Moment hierarchy for the mixed-field Ising antiferromagnet on a bond-depleted triangular lattice, J = (0.5, 0.3, 0.8, 1), g = 2, h = 1.5

Spins 1/2 with Pauli matrices X, Y, Z sit on an infinite triangular lattice with 1/12 of its bonds removed. Its 2D cell has four sites (A1, A2, B, C), and A1(1,0) is A1 shifted by (1,0) cells. Each cell's eleven bonds form four symmetry classes:
class 1, J₁ = 0.5: A1–A1(1,0), A2–A2(1,0) (making chains)
class 2, J₂ = 0.3: B–B(1,0) (making chains)
class 3, J₃ = 0.8: A1–C, A1–C(1,0), A2–C, A2–C(−1,0) (making one-dimensional strands)
class 4, J₄ = 1: A1–B, A1–B(1,0), A2–B(0,−1), A2–B(−1,−1) (making one-dimensional strands)
H = Σ J ZᵢZⱼ − h Σ Xᵢ − g Σ Zᵢ counts each bond once, with g = 2 and h = 1.5. Bound the ground-state energy per site, e.

Bounds and proved ranges are rounded outwards (lower ends down, upper ends up). Gaps and percentages come from the printed numbers.

Let z₁, z₂, z₃, z₄ be the means of ⟨ZZ⟩ over each class, x(A), x(B), x(C) those of ⟨X⟩ over each letter's sites and m(A), m(B), m(C) those of ⟨Z⟩ over each letter's sites. Then e = 0.25 z₁ + 0.075 z₂ + 0.8 z₃ + z₄ − 0.75 x(A) − 0.375 x(B) − 0.375 x(C) − m(A) − 0.5 m(B) − 0.5 m(C). Squares give a first bound. Products are symmetrized, so that anticommuting strings cancel, and a string outside H is bounded by ±1.
Call A1 site 0 and A1(1,0), A1(−1,0), C, C(1,0), B, B(1,0) sites 1 to 6, with T₁ = Z₀Z₁+Z₀Z₂, T₂ = Z₀Z₃+Z₀Z₄, T₃ = Z₀Z₅+Z₀Z₆, T₄ = X₀ and T₅ = Z₀. For V = −1.32 − 0.1 T₁ − 0.14 T₂ − 0.34 T₃ + T₄ + 0.51 T₅,
  0 ≤ V² = 1.7424 + 0.264 T₁ + 0.3696 T₂ + 0.8976 T₃ − 2.64 T₄ − 1.3464 T₅ + 0.01 T₁² + 0.028 T₁T₂ + 0.068 T₁T₃ − 0.2 T₁T₄ − 0.102 T₁T₅ + 0.0196 T₂² + 0.0952 T₂T₃ − 0.28 T₂T₄ − 0.1428 T₂T₅ + 0.1156 T₃² − 0.68 T₃T₄ − 0.3468 T₃T₅ + T₄² + 1.02 T₄T₅ + 0.2601 T₅².
On average T₁ = 2z₁, T₂ = 2z₃, T₃ = 2z₄, T₄ = x(A), T₅ = m(A), T₁² ≤ 4, T₁T₂ ≤ 2 + 2z₃, T₁T₃ ≤ 2 + 2z₄, T₁T₄ = 0, T₁T₅ = 2m(A), T₂² ≤ 4, T₂T₃ ≤ 4, T₂T₄ = 0, T₂T₅ = 2m(C), T₃² = 2 + 2z₂, T₃T₄ = 0, T₃T₅ = 2m(B), T₄² = 1, T₄T₅ = 0 and T₅² = 1, so 0.528 z₁ + 0.2312 z₂ + 0.7952 z₃ + 1.9312 z₄ − 2.64 x(A) − 1.5504 m(A) − 0.6936 m(B) − 0.2856 m(C) ≥ −3.9249.
Call B site 0 and B(1,0), B(−1,0), A1, A1(−1,0), A2(0,1), A2(1,1) sites 1 to 6, with T₁ = Z₀Z₁+Z₀Z₂, T₂ = Z₀Z₃+Z₀Z₄+Z₀Z₅+Z₀Z₆, T₃ = X₀ and T₄ = Z₀. For V = −1.68 + 0.02 T₁ − 0.31 T₂ + T₃ + 0.83 T₄,
  0 ≤ V² = 2.8224 − 0.0672 T₁ + 1.0416 T₂ − 3.36 T₃ − 2.7888 T₄ + 0.0004 T₁² − 0.0124 T₁T₂ + 0.04 T₁T₃ + 0.0332 T₁T₄ + 0.0961 T₂² − 0.62 T₂T₃ − 0.5146 T₂T₄ + T₃² + 1.66 T₃T₄ + 0.6889 T₄².
On average T₁ = 2z₂, T₂ = 4z₄, T₃ = x(B), T₄ = m(B), T₁² ≤ 4, T₁T₂ ≥ −4 + 4z₄, T₁T₃ = 0, T₁T₄ = 2m(B), T₂² ≤ 12 + 4z₁, T₂T₃ = 0, T₂T₄ = 4m(A), T₃² = 1, T₃T₄ = 0 and T₄² = 1, so 0.3844 z₁ − 0.1344 z₂ + 4.1168 z₄ − 3.36 x(B) − 2.0584 m(A) − 2.7224 m(B) ≥ −5.7157.
Call C site 0 and A1, A2, A1(−1,0), A2(1,0) sites 1 to 4, with T₁ = Z₀Z₁+Z₀Z₂+Z₀Z₃+Z₀Z₄, T₂ = X₀ and T₃ = Z₀. For V = −1.75 − 0.34 T₁ + 0.91 T₂ + T₃,
  0 ≤ V² = 3.0625 + 1.19 T₁ − 3.185 T₂ − 3.5 T₃ + 0.1156 T₁² − 0.6188 T₁T₂ − 0.68 T₁T₃ + 0.8281 T₂² + 1.82 T₂T₃ + T₃².
On average T₁ = 4z₃, T₂ = x(C), T₃ = m(C), T₁² ≤ 12 + 4z₁, T₁T₂ = 0, T₁T₃ = 4m(A), T₂² = 1, T₂T₃ = 0 and T₃² = 1, so 0.4624 z₁ + 4.76 z₃ − 3.185 x(C) − 2.72 m(A) − 3.5 m(C) ≥ −6.2778.
Multiplying by 25/88, 0.1096 and 0.1197 and adding gives e ≥ −2.49293 + R, with the remainder R = 0.00253 z₁ + 0.02405 z₂ + 0.00432 z₃ + 0.00017 z₄ − 0.00675 x(B) + 0.00625 x(C) − 0.00837 m(A) − 0.00458 m(B) + 0.00009 m(C) (rounded away from zero). Since z₁ ≥ −1, z₂ ≥ −1, z₃ ≥ −1, z₄ ≥ −1, x(B) ≤ 1, x(C) ≥ −1, m(A) ≤ 1, m(B) ≤ 1 and m(C) ≥ −1, R ≥ −0.05711. So e ≥ −2.5501.

Any state bounds e from above. These repeat a unit along the given cell vectors, perhaps with commuting or disjoint gates on top, so that interval arithmetic can evaluate them on the infinite lattice.
optimized unit | repeated by | e ≤
four unentangled spins | (1,0) (0,1) | −2.0658
four spins with 11 commuting gates exp(−iθSᶻSᶻ), one a bond, in local axes | (1,0) (0,1) | −2.1010
one 16-site cluster | (4,0) (0,1) | −2.0942
one 16-site cluster joined by three 4-site gates | (4,0) (0,1) | −2.1054

The matrix ⟨P†Q⟩ over any list of operators is positive semidefinite in every state. A ground state averaged over symmetries keeps its energy, so entries can be equated under translations and 4 point operations, and many vanish or coincide by spin symmetries and time reversal. Optimizing over the remaining entries, or moments, is a semidefinite program, whose dual certificate is verified in interval arithmetic. Lists are centred on A1, B and C, with 1 included, and reach is the sum of an operator's sites' distances from the centre, in bonds. For example, with A1, A1(1,0), C, B as sites 0 to 3, the matrix's real part includes
P \ Q | Z₀ | Z₁ | Z₂ | Z₃ | iY₀
Z₀ | 1 | z₁ | z₃ | z₄ | x(A)
Z₁ | z₁ | 1 | ⟨Z₁Z₂⟩ | ⟨Z₁Z₃⟩ | 0
Z₂ | z₃ | ⟨Z₁Z₂⟩ | 1 | ⟨Z₂Z₃⟩ | 0
Z₃ | z₄ | ⟨Z₁Z₃⟩ | ⟨Z₂Z₃⟩ | 1 | 0
iY₀ | x(A) | 0 | 0 | 0 | 1

rung | operators added (how many at each centre) | moments | e ≥ | relative gap to −2.1054 | seconds
1 | X, Y, Z to reach 1 (21+21+15); H's own bond strings to reach 1 (6+6+4) | 110 | −2.1582 | 2.5% | <0.1
2 | X, Y, Z to reach 2 (57+57+51); H's own bond strings to reach 2 (11+12+6) | 381 | −2.1350 | 1.4% | 0.2
3 | other Pauli strings on bonds to reach 1 (48+48+32) | 1044 | −2.1153 | 0.47% | 0.7
4 | X, Y, Z to reach 3 (111+111+105); H's own bond strings to reach 5 (67+64+62); other Pauli strings on bonds to reach 2 (88+96+48) | 4335 | −2.1106 | 0.25% | 23

Starting from rung 3's −2.1153, each group of operators is either dropped or extended by one shell, and the extensions' gains were used to choose rung 4:
operators | e ≥ if dropped | next reach (how many) | moments | e ≥ if extended
X, Y, Z | −2.1454 | 3 (111+111+105) | 2044 | −2.1133
H's own bond strings | −2.1164 | 3 (27+30+22) | 1445 | −2.1140
other Pauli strings on bonds | −2.1350 | 2 (88+96+48) | 1895 | −2.1136
Dropping X, Y, Z costs most, 0.0301 or 304% of that rung's gap. Of the extensions that were run, that of X, Y, Z gains most, 0.002 or 20% of that rung's gap.

Rung 4 raises the −2.5501 worked out above to −2.1106, with a separate certificate that isn't printed. So −2.1106 ≤ e ≤ −2.1054, which is 0.0396 to 0.0448 below the unentangled state's −2.0658. Diagonalizing 16 sites with periods (4,0) (0,1) gives an uncertified −2.1118, which the lower bound rules out for the infinite lattice. Minimizing and maximizing a mean under rung 3 and e ≤ −2.1054 bounds it too.
symmetry-averaged mean | rung 4, uncertified | best trial state | proved range
z₁ | 0.049 | 0.053 | −0.105 to 0.250
z₂ | 0.615 | 0.666 | 0.306 to 0.797
z₃ | −0.328 | −0.339 | not run
z₄ | −0.347 | −0.357 | not run
x(A) | 0.893 | 0.901 | not run
x(B) | 0.552 | 0.527 | not run
x(C) | 0.503 | 0.473 | not run
m(A) | −0.296 | −0.350 | not run
m(B) | 0.759 | 0.812 | not run
m(C) | 0.819 | 0.867 | 0.486 to 0.916
ZZ on A1–A2(1,0) (2 steps) | 0.158 | not run | −0.038 to 0.396
ZZ on A1–B(−1,0) (2 steps) | −0.233 | not run | −0.416 to 0.040
ZZ on A1–A2(−1,0) (3 steps) | 0.097 | not run | −0.247 to 0.383
ZZ on A1–B(0,−1) (3 steps) | −0.277 | not run | not run
ZZ on A1–A1(0,1) (4 steps) | 0.145 | not run | not run

At other values of g, rung 3 and a state with commuting gates, its repeating unit and angles chosen afresh for each row, give these bounds, beside some of the rung's uncertified means:
g | e ≥ | e ≤ | relative gap | m(A) | m(B) | m(C) | ZZ on A1–A2(1,0)
0.5 | −1.9066 | −1.8932 | 0.71% | −0.38 | 0.48 | 0.49 | 0.57
1 | −1.9452 | −1.9335 | 0.61% | −0.45 | 0.65 | 0.67 | 0.47
1.5 | −2.0125 | −2.0002 | 0.61% | −0.39 | 0.70 | 0.74 | 0.33
2.5 | −2.2597 | −2.2427 | 0.76% | −0.06 | 0.68 | 0.78 | 0.12
3 | −2.4472 | −2.4292 | 0.74% | 0.12 | 0.65 | 0.78 | 0.11
4 | −2.9471 | −2.9356 | 0.39% | 0.42 | 0.65 | 0.82 | 0.21